Lehmann's bounds on three ¹E′ levels of two electrons on six charges 5/4 (triangle with its midpoints, R = 1.5 bohr)

Two electrons move in the continuum around fixed point charges: X(1), X(2) and X(3) form an equilateral triangle of side 2R, and X(4), X(5) and X(6) are the midpoints of the sides opposite them, in that order, where R = 1.5. In atomic units Ĥ = h₁ + h₂ + 1/r₁₂, with h = −∇²/2 − (5/4)/r_X(1) − (5/4)/r_X(2) − (5/4)/r_X(3) − (5/4)/r_X(4) − (5/4)/r_X(5) − (5/4)/r_X(6). Energies omit the Coulomb energy among the centres, 9·(25/16)/1.5 + 3·(25/16)/2.598 + 3·(25/16)/3 ≈ 12.742. The point group is D3h, with X(1) at (1.73, 0, 0) and X(4) at (−0.87, 0, 0) and the others placed by symmetry. In the sector ¹E′ (transforming like x), the levels are E₀ ≤ E₁ ≤ …, with each multiplet counted once. Enclose the lowest few together.

Energy bounds are rounded outwards (lower ones and ρ down, upper ones up), and certified gaps are rounded up. Heights above E₀ and their percentages come from the printed bounds.

The states of h below −1.3 are counted by the eigenvalues above 1 of its Birman–Schwinger kernel. Expanding that in 1224 Sturmians, with a bound on the rest, shows that eigenvalue number 29 is at most 0.978, so there are only 28: 6×a₁′ + 6×e′ + 3×a₂″ + 3×e″ + a₂′. Gaussian orbitals |i⟩ approximate those, and 2×a₁′ + e′ + e″ more allow for correlation. Bounds on their residuals prove h ≥ Σ eᵢ|i⟩⟨i| − 1.3(1 − P), where P projects on all 34. These are the main ones used below, with their radius about the centre of charge, their mean inverse distance from each kind of centre (which shows where they sit) and their e:

orbital | √⟨r²⟩ | ⟨1/r_X(1)⟩ | ⟨1/r_X(4)⟩ | e
1a₁′ | 1.11 | 0.60 | 1.03 | −4.996
1e′ | 1.49 | 0.66 | 0.85 | −4.009
2a₁′ | 1.96 | 0.70 | 0.63 | −3.057
2e′ | 1.8 | 0.66 | 0.73 | −3.029
3e′ | 2.6 | 0.44 | 0.52 | −2.158
4e′ | 3.3 | 0.39 | 0.38 | −1.646

Without repulsion a configuration has its bare energy, the sum of its e. A state with an electron outside P is only known to lie above −4.996 − 1.3 = −6.296, a ceiling on every bound from these orbitals. Bazley's projection restores part of the repulsion: by Cauchy–Schwarz, 1/r₁₂ is at least the operator that is (Q r₁₂ Q)⁻¹ on a set Q of configurations and 0 elsewhere, so that replacement lowers every level.

Alone in Q, a configuration is lifted by 1/⟨r₁₂⟩, which is less than its true ⟨1/r₁₂⟩, while the others stay at their bare energies. The lowest few are:

sector | configuration | bare | ⟨r₁₂⟩ | bare + 1/⟨r₁₂⟩ | ⟨1/r₁₂⟩
¹E′ | 1a₁′ 1e′ | −4.996 − 4.009 = −9.005 | 1.437 | −8.31 | 0.910
¹E′ | 1a₁′ 2e′ | −4.996 − 3.029 = −8.025 | 1.944 | −7.51 | 0.699
¹E′ | (1e′)² | −4.009 − 4.009 = −8.018 | 1.940 | −7.50 | 0.675
¹E′ | 1a₁′ 3e′ | −4.996 − 2.158 = −7.154 | 2.630 | −6.77 | 0.519
¹E′ | 1e′ 2a₁′ | −4.009 − 3.057 = −7.066 | 2.077 | −6.58 | 0.653
¹E′ | 1e′ 2e′ | −4.009 − 3.029 = −7.038 | 2.130 | −6.57 | 0.676
¹E′ | 1a₁′ 4e′ | −4.996 − 1.646 = −6.642 | 3.296 | −6.34 | 0.377

That projection supplies a ρ ≤ Eₙ. Take the lowest n Ritz functions ψ of K correlated Gaussians, with upper bounds λ and residuals r = (Ĥ − λ)ψ. If their matrix of (Ĥ − x)(Ĥ − ρ) has k negative eigenvalues, then at least k levels lie between x and ρ, so Eₙ₋ₖ > x. That is Lehmann's bound. Even with half its kinetic energy, h is certified to stay above −6. So with T the electrons' kinetic energy and any s > 0, Ĥ + c ≥ (T + s)/2 for c = 12 + s/2. Dividing the product by Ĥ + c gives a weighted bound, in which (ρ + c)μ takes the place of ‖r‖² when x is near λ, for a certified μ ≥ 2⟨r|(T + s)⁻¹|r⟩. For comparison, "one by one" estimates the gap from applying that to single functions from the top down, each taking as its ρ the better of the result for the level above and Bazley's bound on it.

¹E′ has 8·7 (a₁′⊗e′) + 7·8/2 (e′⊗e′) + 7·1 (e′⊗a₂′) + 3·4 (a₂″⊗e″) + 4·5/2 (e″⊗e″) = 113 configurations. With Q made from the lowest orbitals:

orbitals | size of Q | E₀ ≥ | E₁ ≥ | E₂ ≥ | E₃ ≥
3 | 2 | −8.309 | −8.025 | −7.501 | −7.154
5 | 3 | −8.309 | −8.025 | −7.500 | −7.154
9 | 9 | −8.276 | −7.589 | −7.323 | −7.154
13 | 20 | −8.254 | −7.582 | −7.311 | −6.758
18 | 37 | −8.251 | −7.578 | −7.297 | −6.752
28 | 78 | −8.243 | −7.575 | −7.289 | −6.741
31 | 99 | −8.236 | −7.571 | −7.283 | −6.731
34 | 113 | −8.232 | −7.571 | −7.281 | −6.730

Take n = 3, ρ = −6.73, s = 2 and c = 13. In brackets is each Ritz value's gap to its weighted lower bound, with both rounded outwards:

K | λ₀ | λ₁ | λ₂ | seconds
6 | −8.061 (1.923) | −7.397 (1.716) | −7.015 (1.815) | 0.6
12 | −8.140 (0.567) | −7.494 (1.019) | −7.139 (1.102) | 1.3
24 | −8.171 (0.149) | −7.535 (0.324) | −7.190 (0.612) | 3.4
48 | −8.183 (0.036) | −7.551 (0.083) | −7.211 (0.153) | 12
96 | −8.1867 (0.0078) | −7.556 (0.017) | −7.215 (0.035) | 42
192 | −8.1873 (0.0012) | −7.5567 (0.0028) | −7.2168 (0.0058) | 190

At K = 192, the certified gaps compare with the estimates from the matrix's diagonal alone:

level | ‖r‖²/(ρ − λ) | unweighted gap | μ(ρ + c)/(ρ − λ) | weighted gap | one by one
E₀ | 0.172/1.4573 ≈ 0.12 | 0.12 | 0.000256·6.27/1.4573 ≈ 0.0011 | 0.0012 | 0.0022
E₁ | 0.168/0.8267 ≈ 0.20 | 0.21 | 0.000354·6.27/0.8267 ≈ 0.0027 | 0.0028 | 0.0061
E₂ | 0.209/0.4868 ≈ 0.43 | 0.43 | 0.000438·6.27/0.4868 ≈ 0.0056 | 0.0058 | 0.0056

level | leading configurations (uncertified) | best enclosure | height above E₀
E₀ | 1a₁′ 1e′ 94% | [−8.1885, −8.1873] | —
E₁ | (1e′)² 52%, 1a₁′ 2e′ 45% | [−7.5595, −7.5567] | [0.6278, 0.6318] (±0.32%)
E₂ | 1a₁′ 2e′ 48%, (1e′)² 43% | [−7.2226, −7.2168] | [0.9647, 0.9717] (±0.36%)